LiHe₃⁸⁺ as a rhombus, lowest π state: a lower bound from the local energy, built term by term

An electron moves around these fixed nuclei, with positions (x, y, z) in bohr:
  1: charge 3 at (1.96, 0, 0)
  2: charge 2 at (−4.3, 0, 0)
  3: charge 2 at (−1.17, 1.8, 0)
  4: charge 2 at (−1.17, −1.8, 0)
E is the lowest level that is odd in z. In atomic units, without the constant repulsion between the nuclei, H = −∇²/2 + V, where V is the sum over the nuclei of −(charge)/(distance from the nucleus). The lowest such state is χ = z times a positive function, as it has no nodes beyond those that its symmetry forces. Since ∇²χ = 0, ∇²(χf) = χΔf, where Δf = ∇²f + 2∇χ·∇f/χ.
A variational calculation with many Gaussians gives E ≈ −2.610 (computed). The task is to prove a lower bound without a basis set.

Terms that are alike share a coefficient, and are written as sums:
  Σ is over all the nuclei
  Σ_A is over nucleus 1
  Σ_B is over nucleus 2
  Σ_C is over nuclei 3 and 4
  Σ_K is over the pairs (1, 3) and (1, 4), 3.6 apart
  Σ_L is over the pairs (2, 3) and (2, 4), 3.6 apart
  Σ_M is over the pair (3, 4), 3.6 apart
  Σ_T is over the triple (1, 3, 4)
Inside a sum, a, b and d are the electron's distances from the first, second and third nucleus. So |∇a| = 1 and Δa = 4/a, and c = ∇a·∇b is the cosine of the angle between the directions to the two nuclei. Also r² = x² + y² + z².

The local energy of φ = χ exp(−S) is
  W = Hφ/φ = V + ΔS/2 − |∇S|²/2.
For any state ψ of this symmetry, integration by parts gives ⟨ψ|H − W|ψ⟩ = ∫|∇ψ − ψ∇φ/φ|²/2 ≥ 0, so E ≥ inf W (Barta's inequality). Here S must be finite inside the region. It may have cusps, but no kink across a surface, which would add a delta function to W. W is concave in the coefficients of S, so optimizing them is a convex problem with one constraint for each configuration, and only a few constraints are active. Adding a multiple of f to S changes W at the rate Δf/2 − ∇S·∇f. It can raise the best bound by at most its coefficient times the sum of these rates, weighted by the active constraints' Lagrange multipliers. Limits are for ε → 0⁺. Where W diverges, the constraint is that its leading coefficient is not negative, and the rates are those of that coefficient. The rates use the printed coefficients. Multipliers and optimized values are only computed. The multipliers add up to 1, apart from those where W diverges, and negligible ones are left out. “Proved” means that W ≥ the bound was verified for all configurations by interval arithmetic on boxes, with 1/r as a coordinate far away, and with each pole bounded through its coefficient. Proved bounds are rounded down, and the gaps and their percentages come from the bounds and E as printed.

Start with S = α Σ_A(a) + β Σ_B(a) + γ Σ_C(a), a product of orbitals on all the nuclei. W's poles at the nuclei must not be negative, so α ≥ 3/2, β ≥ 1 and γ ≥ 1. But far away all the ∇a are parallel, so |∇S|² tends to at least 81/4, and the best bound is only −81/8. S needs each cusp only near its own nucleus.

Each new term comes from a scan of simple ones, with additive constants sized from the variational calculation. Every candidate in turn is added, with all the coefficients roughly optimized, and one is picked by how close its bound comes to the computed E, with a penalty for a long formula. The other candidates shown are sampled afterwards, favouring those that gain, but leaving out any that beat it or nearly tie. Pairs of the candidates shown are tried too, though some may be skipped. A pair is kept only if it looks clearly better than those tried that include the term picked and have no tiny coefficient. The search also tries dropping a term that it added earlier. These tries are reported only when they are adopted.

Round 1. About 340 candidates are tried for a term δf, including these:
  f = Σ_M(ab/(a + b)), Δf = Σ_M(4a/(b(a + b)) + 4b/(a(a + b)) + 2c/(a + b) − 2a(3 + c)/(a + b)² − 2b(3 + c)/(a + b)² + 4ab(1 + c)/(a + b)³).
  f = ln(Σ_A(exp(−1.5a)) + 5 Σ_B(exp(−1.5a)) + Σ_C(exp(−1.5a))).
  f = x²y²/(2 + r²)², Δf = 2x²/(2 + r²)² + 2y²/(2 + r²)² − 52x²y²/(2 + r²)³ + 24r²x²y²/(2 + r²)⁴.
  f = ln(Σ(exp(−0.8a))), for which, with m for the sum, ∇m = Σ((−0.8 exp(−0.8a))∇a), Δm = Σ((0.64 − 3.2/a) exp(−0.8a)) and Δf = Δm/m − |∇m|²/m².
  f = ln(Σ(1/(10 + a)⁴)), for which, with m for the sum, ∇m = Σ((−4/(10 + a)⁵)∇a), Δm = Σ(20/(10 + a)⁶ − 16/(a(10 + a)⁵)) and Δf = Δm/m − |∇m|²/m².
  f = 1/Σ(a), for which, with m for the sum, ∇m = Σ((1)∇a), Δm = Σ(4/a) and Δf = 2|∇m|²/m³ − Δm/m².
  f = Σ_L(a/(a + b)), Δf = Σ_L(4/(a(a + b)) − 2(3 + c)/(a + b)² − 4a/(b(a + b)²) + 4a(1 + c)/(a + b)³).
With all the coefficients optimized again:
  f | best δ | bound
  Σ_M(ab/(a + b)) | 1.9 | −3.37
  ln(Σ_A(exp(−1.5a)) + 5 Σ_B(exp(−1.5a)) + Σ_C(exp(−1.5a))) | −0.70 | −2.85
  x²y²/(2 + r²)² | no gain (meaning under about 1% of what is left to gain)
  ln(Σ(exp(−0.8a))) | −1.6 | −2.69
  ln(Σ(1/(10 + a)⁴)) | −7.1 | −2.77
  1/Σ(a) | −100 | −7.46
  Σ_L(a/(a + b)) | no gain
Keep ln(Σ(exp(−0.8a))), so that S = α Σ_A(a) + β Σ_B(a) + γ Σ_C(a) + δ ln(Σ(exp(−0.8a))).
With δ = −1.6, γ = 0.03, β = 0.13 and α = 0.45, E ≥ −2.694 is proved, which leaves a gap of 0.084 to the computed E.
At the optimum, the active constraints are:
  (1) (1.3, 0, 1.6), 1.7 from nucleus 1: multiplier 0.45
  (2) (−1.5, 0, 0.7), 2.0 from nuclei 3 and 4: multiplier 0.36
  (3) (2.9, 0, 0), 0.94 from nucleus 1: multiplier 0.19

Round 2. About 330 candidates are tried for a term ηf, including these:
  f = Σ_K(ab/(a + b)), Δf = Σ_K(4a/(b(a + b)) + 4b/(a(a + b)) + 2c/(a + b) − 2a(3 + c)/(a + b)² − 2b(3 + c)/(a + b)² + 4ab(1 + c)/(a + b)³).
  f = Σ_K(a/(5 + b)), Δf = Σ_K(4/(a(5 + b)) − 4a/(b(5 + b)²) − 2c/(5 + b)² + 2a/(5 + b)³).
  f = Σ_C(a²/(5 + a)), Δf = Σ_C(10/(5 + a) − 8a/(5 + a)² + 2a²/(5 + a)³).
  f = ln(Σ_A(exp(−0.8a)) + 30 Σ_B(exp(−0.8a)) + Σ_C(exp(−0.8a))).
  f = Σ_K(1/(a² + b²)), Δf = Σ_K(−20/(a² + b²)² + 8a²/(a² + b²)³ + 8b²/(a² + b²)³ + 16abc/(a² + b²)³).
  f = Σ_T(ln(a + b + d)).
  f = ln(0.2 Σ_A(exp(−1.5a)) + Σ_B(exp(−1.5a)) + Σ_C(exp(−1.5a))).
With all the coefficients optimized again:
  f | rates at (1), (2), (3) | weighted sum | best η | bound
  Σ_K(ab/(a + b)) | −0.37, 0.49, 0.061 | 0.021 | 0.085 | −2.691
  Σ_K(a/(5 + b)) | −0.036, −0.079, 0.056 | −0.034 | −0.81 | −2.671
  Σ_C(a²/(5 + a)) | −0.047, 0.88, −1.8 | −0.046 | −0.22 | −2.688
  ln(Σ_A(exp(−0.8a)) + 30 Σ_B(exp(−0.8a)) + Σ_C(exp(−0.8a))) | 0.26, −0.63, 0.16 | −0.079 | −0.099 | −2.687
  Σ_K(1/(a² + b²)) | 0.034, −0.0049, 0.068 | 0.026 | 0.41 | −2.683
  Σ_T(ln(a + b + d)) | −0.074, 0.19, −0.28 | −0.018 | −0.55 | −2.687
  ln(0.2 Σ_A(exp(−1.5a)) + Σ_B(exp(−1.5a)) + Σ_C(exp(−1.5a))) | 0.74, −0.17, −0.21 | 0.23 | 0.18 | −2.667
Keep ln(0.2 Σ_A(exp(−1.5a)) + Σ_B(exp(−1.5a)) + Σ_C(exp(−1.5a))), so that S = α Σ_A(a) + β Σ_B(a) + γ Σ_C(a) + δ ln(Σ(exp(−0.8a))) + η ln(0.2 Σ_A(exp(−1.5a)) + Σ_B(exp(−1.5a)) + Σ_C(exp(−1.5a))).
With η = 0.2, δ = −2.05, γ = 0.03, β = 0.09 and α = 0.4, E ≥ −2.669 is proved, which leaves a gap of 0.059.
At the optimum, the active constraints are:
  (1) (2.2, 0, 1.2), 1.2 from nucleus 1: multiplier 0.47
  (2) (−1.24, 0.59, 1.14), 1.7 from nucleus 3: multiplier 0.45
  (3) (−0.1, 0.5, 1.5), 2.3 from nucleus 3: multiplier 0.08

Round 3. About 320 candidates are tried for a term ζf, including these:
  f = Σ_A(√(5 + a²)), Δf = Σ_A(5/√(5 + a²) − a²/((5 + a²)√(5 + a²))).
  f = Σ_A(ln(2 + a)), Δf = Σ_A(4/(a(2 + a)) − 1/(2 + a)²).
  f = Σ_A(ln(5 + a)), Δf = Σ_A(4/(a(5 + a)) − 1/(5 + a)²).
  f = ln(Σ(exp(−1.2a))), for which, with m for the sum, ∇m = Σ((−1.2 exp(−1.2a))∇a), Δm = Σ((1.44 − 4.8/a) exp(−1.2a)) and Δf = Δm/m − |∇m|²/m².
  f = Σ_K(ln(a + b)), Δf = Σ_K(4/(a(a + b)) + 4/(b(a + b)) − 2(1 + c)/(a + b)²).
With all the coefficients optimized again:
  f | rates at (1), (2), (3) | weighted sum | best ζ | bound
  Σ_A(√(5 + a²)) | 0.14, 0.024, 0.058 | 0.081 | 0.22 | −2.654
  Σ_A(ln(2 + a)) | −0.055, −0.019, −0.025 | −0.036 | −0.59 | −2.653
  Σ_A(ln(5 + a)) | −0.016, −0.0087, −0.0093 | −0.012 | −1.8 | −2.654
  ln(Σ(exp(−1.2a))) | 0.116, −0.165, 0.240 | −0.00053 | no gain
  Σ_K(ln(a + b)) | −0.31, 0.088, 0.0064 | −0.11 | −0.22 | −2.651
Keep Σ_K(ln(a + b)), so that S = α Σ_A(a) + β Σ_B(a) + γ Σ_C(a) + δ ln(Σ(exp(−0.8a))) + η ln(0.2 Σ_A(exp(−1.5a)) + Σ_B(exp(−1.5a)) + Σ_C(exp(−1.5a))) + ζ Σ_K(ln(a + b)).
With ζ = −0.22, η = 0.2, δ = −2.07, γ = 0.08, β = 0.083 and α = 0.45, E ≥ −2.653 is proved, which leaves a gap of 0.043.
At the optimum, the active constraints are:
  (1) (0.05, 0.4, 1.14), 2.2 from nucleus 3: multiplier 0.39
  (2) (2.4, 0, 1.1), 1.2 from nucleus 1: multiplier 0.32
  (3) (−2.3, 2.7, 0), 1.4 from nucleus 3: multiplier 0.17
  (4) (0.1, 0.3, 0), 1.9 from nucleus 1: multiplier 0.12

Round 4. About 320 candidates are tried for a term κf, including these:
  f = Σ_L(ln(0.5 + ab)), Δf = Σ_L(4a/(b(0.5 + ab)) + 4b/(a(0.5 + ab)) + 2c/(0.5 + ab) − a²/(0.5 + ab)² − b²/(0.5 + ab)² − 2abc/(0.5 + ab)²).
  f = ln(5 + r²), Δf = 10/(5 + r²) − 4r²/(5 + r²)².
  f = y²/√(0.5 + r²), Δf = −9y²/((0.5 + r²)√(0.5 + r²)) + 3r²y²/((0.5 + r²)²√(0.5 + r²)) + 2/√(0.5 + r²).
  f = ln(0.5 + r²), Δf = 10/(0.5 + r²) − 4r²/(0.5 + r²)².
  f = √(2 + r²), Δf = 5/√(2 + r²) − r²/((2 + r²)√(2 + r²)).
  f = Σ_A(√(5 + a²)).
  f = Σ_K(1/(a² + b²)).
With all the coefficients optimized again:
  f | rates at (1), (2), (3), (4) | weighted sum | best κ | bound
  Σ_L(ln(0.5 + ab)) | 0.370, −0.647, −0.546, 1.05 | −0.030 | −0.019 | −2.651
  ln(5 + r²) | 0.38, −0.31, −0.45, 0.97 | 0.089 | 0.17 | −2.639
  y²/√(0.5 + r²) | 0.49, 0.37, −1.2, 0.38 | 0.15 | 0.0061 | −2.651
  ln(0.5 + r²) | 0.72, −0.60, −0.65, 7.8 | 0.91 | 0.042 | −2.644
  √(2 + r²) | 0.67, −0.56, −0.97, 1.7 | 0.12 | 0.13 | −2.640
  Σ_A(√(5 + a²)) | 0.26, 0.15, −1.0, 0.58 | 0.049 | 0.13 | −2.648
  Σ_K(1/(a² + b²)) | −0.041, 0.052, 0.033, −0.23 | −0.021 | −0.44 | −2.646
Keep ln(5 + r²), so that S = α Σ_A(a) + β Σ_B(a) + γ Σ_C(a) + δ ln(Σ(exp(−0.8a))) + η ln(0.2 Σ_A(exp(−1.5a)) + Σ_B(exp(−1.5a)) + Σ_C(exp(−1.5a))) + ζ Σ_K(ln(a + b)) + κ ln(5 + r²).
With κ = 0.18, ζ = −0.35, η = 0.16, δ = −1.99, γ = 0.018, β = 0.16 and α = 0.507, E ≥ −2.641 is proved, which leaves a gap of 0.031.

So far, S = 0.507 Σ_A(a) + 0.16 Σ_B(a) + 0.018 Σ_C(a) − 1.99 ln(Σ(exp(−0.8a))) + 0.16 ln(0.2 Σ_A(exp(−1.5a)) + Σ_B(exp(−1.5a)) + Σ_C(exp(−1.5a))) − 0.35 Σ_K(ln(a + b)) + 0.18 ln(5 + r²)
gives E ≥ −2.641. The gap is 1.2% of the binding energy, −E.

The search went further. Those steps are left out, as each gained little or was not proved, but they did lead to a better bound. The best one proved is E ≥ −2.638, which leaves a gap of 0.028, and comes from
  S = 0.53 Σ_A(a) + 0.173 Σ_B(a) + 0.007 Σ_C(a) − 1.927 ln(Σ(exp(−0.8a))) + 0.48 ln(0.2 Σ_A(exp(−1.5a)) + Σ_B(exp(−1.5a)) + Σ_C(exp(−1.5a))) − 0.36 Σ_K(ln(a + b)) + 0.2 ln(5 + r²) − 0.34 ln(Σ_A(exp(−1.5a)) + Σ_B(exp(−1.5a)) + 5 Σ_C(exp(−1.5a))).